A sum of squares for a multi-spin Ising model in a transverse field on an infinite chain

Each site has a spin ½ with Pauli matrices X, Y, Z, and a string is a product of these. H is the sum of h over all shifts of the site numbers. Enclose the ground-state energy per site, e₀, for
  (a) h = 4Z₁Z₂Z₃ − 5X₁
  (b) h = −Z₁Z₂Z₃ − X₁

Bounds are rounded outwards (lower ones down, upper ones up). Unless stated otherwise, percentages come from the rounded numbers as printed.

(a) Giving each term its own lowest eigenvalue, e₀ ≥ −9. The aim is to write the energy as a constant plus squares A†A, whose means cannot be negative. H is unchanged by shifts. Average the ground state over them, and write ≃ between operators that then have equal means. In A†A, two strings with real coefficients leave a cross term only if they commute, and a relative factor i reverses that. Take
  A₁ = 4 + 6Z₁Z₂Z₃ − 2Z₂Z₃Z₄ − 3X₄ − 6iZ₁Z₂Y₃ + 4iZ₂Y₃Z₄
    A₁†A₁ = 117 + 48Z₁Z₂Z₃ − 16Z₂Z₃Z₄ − 24X₄ − 72Z₁Z₄ − 36Z₁Z₂Z₃X₄ − 88X₃ + 72Z₁X₃Z₄ − 24Z₂Y₃Y₄ ≃ 117 + 32Z₁Z₂Z₃ − 112X₁ − 72Z₁Z₄ − 36Z₁Z₂Z₃X₄ + 72Z₁X₃Z₄ − 24Z₁Y₂Y₃
  A₂ = 6 + 8Z₁Z₂Z₃ − 6X₃ − 4iZ₁Y₂Z₃ + 3iZ₂Z₃Y₄ + 3Z₁Z₄
    A₂†A₂ = 170 + 96Z₁Z₂Z₃ − 72X₃ + 36Z₁Z₄ − 64X₂ + 48Z₂Z₃Z₄ + 48Z₁Y₂Y₃ − 36Z₂Y₃Y₄ − 36Z₁X₃Z₄ + 18Z₁Z₂Z₃X₄ ≃ 170 + 144Z₁Z₂Z₃ − 136X₁ + 36Z₁Z₄ + 12Z₁Y₂Y₃ − 36Z₁X₃Z₄ + 18Z₁Z₂Z₃X₄
Let W = A₁†A₁ + 2A₂†A₂, and compare it with the energy term by term:
operator | coefficient in W | in 80h
Z₁Z₂Z₃ | 32 + 2·144 = 320 | 320
X₁ | −112 + 2·(−136) = −384 | −400
Z₁Z₄ | −72 + 2·36 = 0 | 0
Z₁Z₂Z₃X₄ | −36 + 2·18 = 0 | 0
Z₁X₃Z₄ | 72 + 2·(−36) = 0 | 0
Z₁Y₂Y₃ | −24 + 2·12 = 0 | 0
1 | 117 + 2·170 = 457 | 0
So 80h ≃ W − 457 − 16X₁. As ⟨W⟩ ≥ 0 and no string's mean exceeds 1 in size, e₀ ≥ (−457 − 16)/80 = −5.9125.

For an upper bound, start from the state with X₁ = X₂ = 1, repeated every two sites. With c = cos θ and s = sin θ, U = exp(iθG/2) has U†PU = cP + i·sPG if P anticommutes with G. Apply U, with all its repeats, in turn for
  G = Z₁Y₂Z₃, c₁ = 24/25, s₁ = −7/25
  G = Z₂Y₃Z₄, c₂ = 40/41, s₂ = −9/41
Only products of the fixed strings have nonzero means in the starting state, so ⟨Z₁Z₂Z₃⟩ = s₁c₂² = −448/1681, ⟨X₁⟩ = c₁²c₂ = 4608/5125, ⟨Z₂Z₃Z₄⟩ = c₁²s₂ = −5184/25625, ⟨X₂⟩ = c₁c₂² = 1536/1681. The terms of h and of its shift by 1 give e₀ ≤ [4·(−448/1681) − 5·(4608/5125) + 4·(−5184/25625) − 5·(1536/1681)]/2 ≤ −5.4697.

Hence −5.9125 ≤ e₀ ≤ −5.4697, a gap of 8.1% of the trial energy's depth below the spectrum's mean (at 0). A ring of 12 sites gives −5.590 (uncertified). Of the unrounded lower bound's slack in that ring, in shares rounded to add up, the squares in turn hold 23%, 67%, and the leftover terms 10%.

(b) Term by term, e₀ ≥ −2. Average as before. Take
  A₁ = 6 − 10Z₁Z₂Z₃ − 5X₃ − X₄ + 5iZ₁Y₂Z₃ − 3iZ₂Z₃Y₄ + 5Z₁Z₄
    A₁†A₁ = 221 − 120Z₁Z₂Z₃ − 60X₃ − 12X₄ + 60Z₁Z₄ − 10Z₁Z₂Z₃X₄ − 100X₂ − 106Z₂Z₃Z₄ + 10X₃X₄ − 50Z₁Y₂Y₃ + 30Z₂Y₃Y₄ − 50Z₁X₃Z₄ ≃ 221 − 226Z₁Z₂Z₃ − 172X₁ + 60Z₁Z₄ − 10Z₁Z₂Z₃X₄ + 10X₁X₂ − 20Z₁Y₂Y₃ − 50Z₁X₃Z₄
  A₂ = Z₁Z₂Z₃ − 2Z₂Z₃Z₄ − X₃ + X₄ − 2iZ₁Z₂Y₃ + 2iZ₂Y₃Z₄ + Z₁Z₄
    A₂†A₂ = 16 − 12Z₁Z₄ + 2Z₁Z₂Z₃X₄ − 12X₃ + 10Z₁X₃Z₄ + 6Z₂Z₃Z₄ − 8Z₁Z₂Z₃ − 2X₃X₄ + 4Z₂Y₃Y₄ ≃ 16 − 12Z₁Z₄ + 2Z₁Z₂Z₃X₄ − 12X₁ + 10Z₁X₃Z₄ − 2Z₁Z₂Z₃ − 2X₁X₂ + 4Z₁Y₂Y₃
Let W = A₁†A₁ + 5A₂†A₂:
operator | in W | in 240h
Z₁Z₂Z₃ | −226 + 5·(−2) = −236 | −240
X₁ | −172 + 5·(−12) = −232 | −240
Z₁Z₄ | 60 + 5·(−12) = 0 | 0
Z₁Z₂Z₃X₄ | −10 + 5·2 = 0 | 0
X₁X₂ | 10 + 5·(−2) = 0 | 0
Z₁Y₂Y₃ | −20 + 5·4 = 0 | 0
Z₁X₃Z₄ | −50 + 5·10 = 0 | 0
1 | 221 + 5·16 = 301 | 0
So 240h ≃ W − 301 − 4Z₁Z₂Z₃ − 8X₁. Thus e₀ ≥ (−301 − 4 − 8)/240 = −313/240 ≥ −1.3042.

For an upper bound, take the state (unnormalized, with Z = 1 on ↑), repeated every two sites:
  6|↑↑⟩ + |↑↓⟩ + |↓↑⟩ + |↓↓⟩ on sites 2 and 3, with ⟨X₂⟩ = ⟨X₃⟩ = 14/39, ⟨Z₂⟩ = ⟨Z₃⟩ = ⟨Z₂Z₃⟩ = 35/39
A term's mean is the product of its parts' means in the blocks. The terms of h and of its shift by 1 give e₀ ≤ [−(35/39)·(35/39) − 14/39 − (35/39)·(35/39) − 14/39]/2 = −1771/1521 ≤ −1.1643.

Hence −1.3042 ≤ e₀ ≤ −1.1643, a gap of 12% of the trial energy's depth below the spectrum's mean (at 0). A ring of 12 sites gives −1.210. The squares hold 45%, 34%, and the leftover terms 21%.